BN¹¹⁺ at a bond length of 2.5, lowest δ state: bounding the mean distance from the nucleus of charge 5 from both sides by a moment bootstrap

An electron moves around two fixed nuclei on the z axis: A, of charge 7, at z = −1.25, and B, of charge 5, at z = 1.25. Its distances are a from A and b from B. E is the lowest level with angular momentum 2 about the z axis. In atomic units, without the constant Coulomb energy between A and B,
  H = −∇²/2 + V, with V = −7/a − 5/b.
Take it as known from a trial state that E ≤ −4.63308. The trial state's other means are not bounds, however. The task is to bound the mean distance from the nucleus of charge 5 in the exact state, without a basis set.

Use the prolate spheroidal coordinates λ = 2(a + b)/5 and μ = 2(a − b)/5, and let p = λ² − μ², so that λ ≥ 1, −1 ≤ μ ≤ 1 and V = 8μ/(5p) − 48λ/(5p). The lowest state is unique and has no nodes beyond those that its symmetry forces, so it is χ times a function of λ and μ, where χ = (x + iy)². As ∇²χ = 0, ∇²(χf) = χΔf, where Δf = ∇²f + 2∇χ·∇f/χ. Then
  |∇λ|² = 16(λ² − 1)/(25p), |∇μ|² = 16(1 − μ²)/(25p), ∇λ·∇μ = 0, Δλ = 96λ/(25p), Δμ = −96μ/(25p).
The quantity to bound is the mean of O = 5λ/4 − 5μ/4. In the trial state, which comes from a large variational calculation, this mean is about 2.55 (computed).

Let ψ be the lowest state, ⟨X⟩ the mean of X with weight |ψ|², and g = ∇ ln(ψ/χ). For any function f, ⟨f(H − E)⟩ = 0, which after integrating by parts reads
  ⟨f|g|²/2 + f(V − E) − Δf/4⟩ = 0.
For any vector field Y, integrating by parts gives
  ⟨Y·g + div Y/2⟩ = 0,
where div includes the weight |χ|², so that div(h∇v) = ∇h·∇v + hΔv. Here Y and ∇f must stay bounded near the charges, have no jumps, and grow at most like a power, so that no boundary term is left. The bootstrap keeps a few of these identities, forgets that they come from a wave function, and allows any probability distribution of the configuration and of g that satisfies them. The bound is the most extreme mean of any allowed distribution. An identity that this distribution already satisfies can't improve it alone. One that it violates may not either, if other distributions tie with it. To prove a bound, add the identities with multipliers, so that f and Y become sums. Completing the square in g gives
  ⟨f(V − E) − Δf/4 + div Y/2 − |Y|²/(2f)⟩ ≤ 0, provided that f ≥ 0.
As f ≥ 0, this stays true with E raised to −4.63308. Call the function in these brackets U. Then if O + U ≥ C everywhere, ⟨O⟩ ≥ C, and if O − U ≤ C everywhere, ⟨O⟩ ≤ C. “Proved” means that this was verified rigorously for all configurations by Bernstein subdivision. Proved bounds are rounded outwards. Limits are for ε → 0⁺, and a vanishing probability can still add to a mean that is large there. The distributions are rounded, so they meet even the kept identities only to within about 3% of their terms.

Each round scans a list of 26 simple identities for single additions, taking each f with its matching Y. It also looks for groups, by adding all the identities up to some degree and, if they gain, dropping the least useful in turn. It sets aside additions that gain too little, are numerically doubtful, or would bring more than 6 new identities or 14 in all. Of the rest it keeps the one with the largest estimate of ln(old gap/new gap)/(n + 1), even if another has a better bound. Here n is the number of identities added, and the gap is to the trial state's mean of O. Any other additions shown are picked afterwards, and only if their bounds are worse and don't nearly tie. The tests on the distributions also come afterwards, and play no part in the choice.

First the lower bound. Start with (1) and (2):
  (1) f = 1: ⟨|g|²⟩/2 + 8⟨μ/p⟩/5 − 48⟨λ/p⟩/5 − E = 0.
  (2) Y = ∇λ: ⟨∇λ·g⟩ + 48⟨λ/p⟩/25 = 0.
With f = 0.05 and Y = 0.3∇λ, ⟨O⟩ ≥ 0.3 is proved.

Round 1. Some of the candidate identities:
  (3) Y = ∇μ: ⟨∇μ·g⟩ − 48⟨μ/p⟩/25 = 0.
  (4) f = μ: ⟨μ|g|²⟩/2 + 24⟨μ/p⟩/25 − 48⟨λμ/p⟩/5 + 8⟨μ²/p⟩/5 − E⟨μ⟩ = 0.
  (5) Y = μ∇λ: ⟨μ∇λ·g⟩ + 48⟨λμ/p⟩/25 = 0.
  (6) Y = μ∇μ: ⟨μ∇μ·g⟩ + 8⟨1/p⟩/25 − 56⟨μ²/p⟩/25 = 0.
Adding identities to those kept so far would give (computed):
  (3): ⟨O⟩ ≥ 0.46
  (4) and (5): ⟨O⟩ ≥ 0.36
  (6): ⟨O⟩ ≥ 1.97
Keep (6). With f = 1.8 and Y = 6.6∇λ − 5μ∇μ, ⟨O⟩ ≥ 1.94 is proved.
The allowed distribution with the smallest ⟨O⟩ is about this one (computed), which no wave function has:
  probability 0.5 at λ = 1.77, μ = 0.51 (1.6 from B), with g = −3.67∇λ + 1.42∇μ
  probability 0.5 at λ = 1.32, μ = −0.58 (0.93 from A), with g = −3.67∇λ − 1.61∇μ

Round 2. Some of the candidate identities, tested on this distribution with E = −4.63308:
  (7) Y = μ²∇λ: ⟨μ²∇λ·g⟩ + 48⟨λμ²/p⟩/25 = 0.
    Here the left side is −0.435 + 0.457 ≈ 0.022.
  (3) as above.
    Here the left side is −0.126 + 0.226 ≈ 0.100.
  (8) f = λ: ⟨λ|g|²⟩/2 − 24⟨λ/p⟩/25 − 48⟨λ²/p⟩/5 + 8⟨λμ/p⟩/5 − E⟨λ⟩ = 0.
    Here the left side is 4.7 − 0.7 − 11.2 − 0.2 + 7.2 ≈ −0.2.
  (9) Y = λ∇λ: ⟨λ∇λ·g⟩ + 56⟨λ²/p⟩/25 − 8⟨1/p⟩/25 = 0.
    Here the left side is −2.36 + 2.61 − 0.17 ≈ 0.08.
  (10) Y = λ∇μ: ⟨λ∇μ·g⟩ − 48⟨λμ/p⟩/25 = 0.
    Here the left side is −0.114 + 0.221 ≈ 0.107.
  (5) as above.
    Here the left side is −0.085 − 0.221 ≈ −0.306.
Adding identities to those kept so far would give (computed):
  (7): no gain (meaning under about 1% of what is left to gain)
  (10): ⟨O⟩ ≥ 1.99
  (3): ⟨O⟩ ≥ 2.00
  (3), (5), (8) and (9): ⟨O⟩ ≥ 2.21
Keep (3), (5), (8) and (9). Leaving one of them out would give, for example (computed):
  (3), (8) and (9) alone: ⟨O⟩ ≥ 2.01
  (3), (5) and (8) alone: ⟨O⟩ ≥ 2.10
With f = 1.33 + 0.41λ and Y = (4.1 + 2λ − 0.6μ)∇λ + (0.8 − 4.5μ)∇μ, ⟨O⟩ ≥ 2.19 is proved.
The allowed distribution with the smallest ⟨O⟩ is about this one (computed), which no wave function has:
  probability 0.682 at λ = 1.43, μ = −0.53 (1.1 from A), with g = −3.8∇λ − 1.66∇μ
  probability 0.29 at λ = 1.55, μ = 0.58 (1.2 from B), with g = −3.49∇λ + 0.92∇μ
  probability 0.028 at λ = 2.7, μ = −1 (on the axis, 2.1 from A), with g = −4.14∇λ − 2.17∇μ
  probability 0.043ε at λ = 1/ε + 1, μ = 0 (far away, in the midplane), with g = −4.88∇λ

Round 3. Some of the candidate identities, tested on this distribution with E = −4.63308:
  (11) Y = μ²∇μ: ⟨μ²∇μ·g⟩ + 16⟨μ/p⟩/25 − 64⟨μ³/p⟩/25 = 0.
    Here the left side is −0.0645 − 0.0819 + 0.0886 ≈ −0.0578.
  (12) f = λ²: ⟨λ²|g|²⟩/2 + 8⟨1/p⟩/25 − 56⟨λ²/p⟩/25 − 48⟨λ³/p⟩/5 + 8⟨λ²μ/p⟩/5 − E⟨λ²⟩ = 0.
    Here the left side tends to +∞.
  (13) Y = λμ∇λ: ⟨λμ∇λ·g⟩ + 56⟨λ²μ/p⟩/25 − 8⟨μ/p⟩/25 = 0.
    Here the left side is 0.550 − 0.573 + 0.041 ≈ 0.018.
  (4) as above.
    Here the left side is −0.81 − 0.12 + 1.72 + 0.26 − 1.03 ≈ 0.02.
  (10) as above.
    Here the left side is −0.337 + 0.343 ≈ 0.006.
Adding identities to those kept so far would give (computed):
  (11) and (12): ⟨O⟩ ≥ 2.42
  (13): no gain
  (4): no gain
  (10): no gain
Keep (11) and (12). Leaving one of them out would give, for example (computed):
  (11) alone: ⟨O⟩ ≥ 2.27
  (12) alone: ⟨O⟩ ≥ 2.27
With f = 6.643 − 0.7λ + 0.14λ² and Y = (18.87 + 0.8λ − 0.77μ)∇λ + (6.4 − 12.44μ − 4μ²)∇μ, ⟨O⟩ ≥ 2.413 is proved.
The allowed distribution with the smallest ⟨O⟩ is about this one (computed), which no wave function has:
  probability 0.59 at λ = 1.4, μ = −0.47 (1.2 from A), with g = −3.43∇λ − 1.91∇μ
  probability 0.2 at λ = 1.61, μ = 0.47 (1.4 from B), with g = −3.37∇λ + 0.056∇μ
  probability 0.14 at λ = 2.02, μ = −0.52 (1.9 from A), with g = −3.6∇λ − 2.03∇μ
  probability 0.07 at λ = 2.4, μ = −1 (on the axis, 1.8 from A), with g = −3.74∇λ − 2.57∇μ
  probability 0.063ε at λ = 1, μ = ε − 1 (at A), with g = −3.36∇λ − 2.44∇μ

Round 4. Some of the candidate identities, tested on this distribution with E = −4.63308:
  (10) as above.
    Here the left side is −0.519 + 0.508 ≈ −0.011.
  (4) as above.
    Here the left side is −1.07 − 0.18 + 2.54 + 0.24 − 1.51 ≈ 0.02.
Adding identities to those kept so far would give (computed):
  (10): ⟨O⟩ ≥ 2.433
  (4): no gain
  (4) and (10): ⟨O⟩ ≥ 2.443
Keep (4) and (10). With f = 6.454 − 1.63λ + 0.9μ + 0.15λ² and Y = (18.4 − 2.6λ + 2.66μ)∇λ + (9.2 − 3λ − 8.21μ − 4μ²)∇μ, ⟨O⟩ ≥ 2.438 is proved.

Now the upper bound. Start with (1) and (2).
No bound is found with these alone, so the search first adds (6) and (8).
With f = 0.3 + 0.27λ and Y = 2∇λ − 3μ∇μ, ⟨O⟩ ≤ 3.22 is proved.

Round 1. Some of the candidate identities:
  (14) Y = λ²∇μ: ⟨λ²∇μ·g⟩ − 48⟨λ²μ/p⟩/25 = 0.
Adding identities to those kept so far would give (computed):
  (4), (5), (9) and (10): ⟨O⟩ ≤ 2.62
  (4) and (5): ⟨O⟩ ≤ 3.11
  (14): ⟨O⟩ ≤ 3.06
  (3): ⟨O⟩ ≤ 3.06
  (9): ⟨O⟩ ≤ 3.15
Keep (4), (5), (9) and (10). Leaving one of them out would give, for example (computed):
  (4), (5) and (10) alone: ⟨O⟩ ≤ 2.80
  (4), (5) and (9) alone: ⟨O⟩ ≤ 3.02
With f = 0.647 + 0.858λ − 1.33μ and Y = (2.44 + 2.7λ − 4.3μ)∇λ + (2.5λ − 4.62μ)∇μ, ⟨O⟩ ≤ 2.62 is proved.
The allowed distribution with the largest ⟨O⟩ is about this one (computed), which no wave function has:
  probability 0.593 at λ = 1.58, μ = −0.7 (1.1 from A), with g = −3.31∇λ − 2.45∇μ
  probability 0.34 at λ = 1.51, μ = −0.25 (1.6 from A), with g = −3.34∇λ − 2.17∇μ
  probability 0.036 at λ = 4.5, μ = 1 (on the axis, 4.4 from B), with g = −3.24∇λ − 2.09∇μ
  probability 0.031 at λ = 1, μ = 0.47 (between A and B, 0.66 from B), with g = −3.54∇λ − 0.37∇μ

Round 2. Some of the candidate identities, tested on this distribution with E = −4.63308:
  (15) f = λ³: ⟨λ³|g|²⟩/2 + 24⟨λ/p⟩/25 − 96⟨λ³/p⟩/25 − 48⟨λ⁴/p⟩/5 + 8⟨λ³μ/p⟩/5 − E⟨λ³⟩ = 0.
    Here the left side is 21.4 + 0.7 − 7.3 − 33.1 − 1.2 + 31.6 ≈ 12.1.
  (16) Y = λ³∇λ: ⟨λ³∇λ·g⟩ + 72⟨λ⁴/p⟩/25 − 24⟨λ²/p⟩/25 = 0.
    Here the left side is −11.9 + 9.9 − 1.1 ≈ −3.1.
  (11) as above.
    Here the left side is −0.130 − 0.144 + 0.250 ≈ −0.024.
  (3) as above.
    Here the left side is −0.443 + 0.431 ≈ −0.012.
Adding identities to those kept so far would give (computed):
  (15) and (16): ⟨O⟩ ≤ 2.588
  (11): ⟨O⟩ ≤ 2.616
  (3): ⟨O⟩ ≤ 2.606
Keep (15) and (16). Leaving one of them out would give, for example (computed):
  (15) alone: ⟨O⟩ ≤ 2.596
With f = 1.085 + 0.647λ − 1.72μ + 0.03λ³ and Y = (3.25 + 2.5λ − 5.5μ + 0.08λ³)∇λ + (2.5λ − 6μ)∇μ, ⟨O⟩ ≤ 2.59 is proved.
The allowed distribution with the largest ⟨O⟩ is about this one (computed), which no wave function has:
  probability 0.598 at λ = 1.62, μ = −0.5 (1.4 from A), with g = −3.33∇λ − 2.26∇μ
  probability 0.17 at λ = 1.39, μ = −0.6 (0.99 from A), with g = −3.31∇λ − 2.28∇μ
  probability 0.065 at λ = 2.6, μ = 0.6 (2.5 from B), with g = −3.47∇λ − 1.28∇μ
  probability 0.055 at λ = 2.07, μ = −1 (on the axis, 1.3 from A), with g = −3.32∇λ − 2.53∇μ
  probability 0.055 at λ = 1, μ = 0.3 (between A and B, 0.88 from B), with g = −3.35∇λ − 0.56∇μ
  probability 0.051 at λ = 1.69, μ = −0.47 (1.5 from A), with g = −3.34∇λ − 2.25∇μ
  probability 0.006 at λ = 1.1, μ = −1 (on the axis, 0.13 from A), with g = −3.26∇λ − 2.46∇μ

Round 3. Some of the candidate identities, tested on this distribution with E = −4.63308:
  (3) as above.
    Here the left side is −0.421 + 0.424 ≈ 0.003.
  (7) as above.
    Here the left side is −0.488 + 0.469 ≈ −0.019.
  (13) as above.
    Here the left side is 1.00 − 1.18 + 0.07 ≈ −0.11.
Adding identities to those kept so far would give (computed):
  (3): no gain
  (7): ⟨O⟩ ≤ 2.585
  (13): ⟨O⟩ ≤ 2.577
Keep (13). With f = 1.162 + 1.013λ − 1.944μ + 0.003λ³ and Y = (3.76 + 3.6λ − 6μ − 0.23λμ − 0.009λ³)∇λ + (3λ − 7.1μ)∇μ, ⟨O⟩ ≤ 2.578 is proved.
The allowed distribution with the largest ⟨O⟩ is about this one (computed), which no wave function has:
  probability 0.559 at λ = 1.41, μ = −0.62 (0.99 from A), with g = −3.35∇λ − 2.27∇μ
  probability 0.32 at λ = 1.88, μ = −0.01 (2.3 from A), with g = −3.39∇λ − 1.84∇μ
  probability 0.089 at λ = 2.4, μ = −1 (on the axis, 1.8 from A), with g = −3.37∇λ − 2.56∇μ
  probability 0.032 at λ = 1, μ = 0.32 (between A and B, 0.85 from B), with g = −3.44∇λ − 0.47∇μ

Round 4. Some of the candidate identities, tested on this distribution with E = −4.63308:
  (14) as above.
    Here the left side is −1.01 + 1.02 ≈ 0.01.
  (17) Y = λ²μ∇μ: ⟨λ²μ∇μ·g⟩ + 8⟨λ²/p⟩/25 − 56⟨λ²μ²/p⟩/25 = 0.
    Here the left side is 0.385 + 0.370 − 0.846 ≈ −0.091.
  (3) as above.
    Here the left side is −0.428 + 0.431 ≈ 0.003.
  (18) Y = λ²∇λ: ⟨λ²∇λ·g⟩ + 64⟨λ³/p⟩/25 − 16⟨λ/p⟩/25 = 0.
    Here the left side is −4.33 + 4.79 − 0.48 ≈ −0.02.
Adding identities to those kept so far would give (computed):
  (14): ⟨O⟩ ≤ 2.5759
  (17): ⟨O⟩ ≤ 2.5686
  (3): ⟨O⟩ ≤ 2.5762
  (18): ⟨O⟩ ≤ 2.5759
Keep (17). With f = 0.8744 + 1.194λ − 2.021μ + 0.017λ³ and Y = (2.98 + 4.2λ − 6μ − 0.3λμ + 0.05λ³)∇λ + (3λ − 6.88μ − 0.2λ²μ)∇μ, ⟨O⟩ ≤ 2.57 is proved.

Together, 2.438 ≤ ⟨O⟩ ≤ 2.57.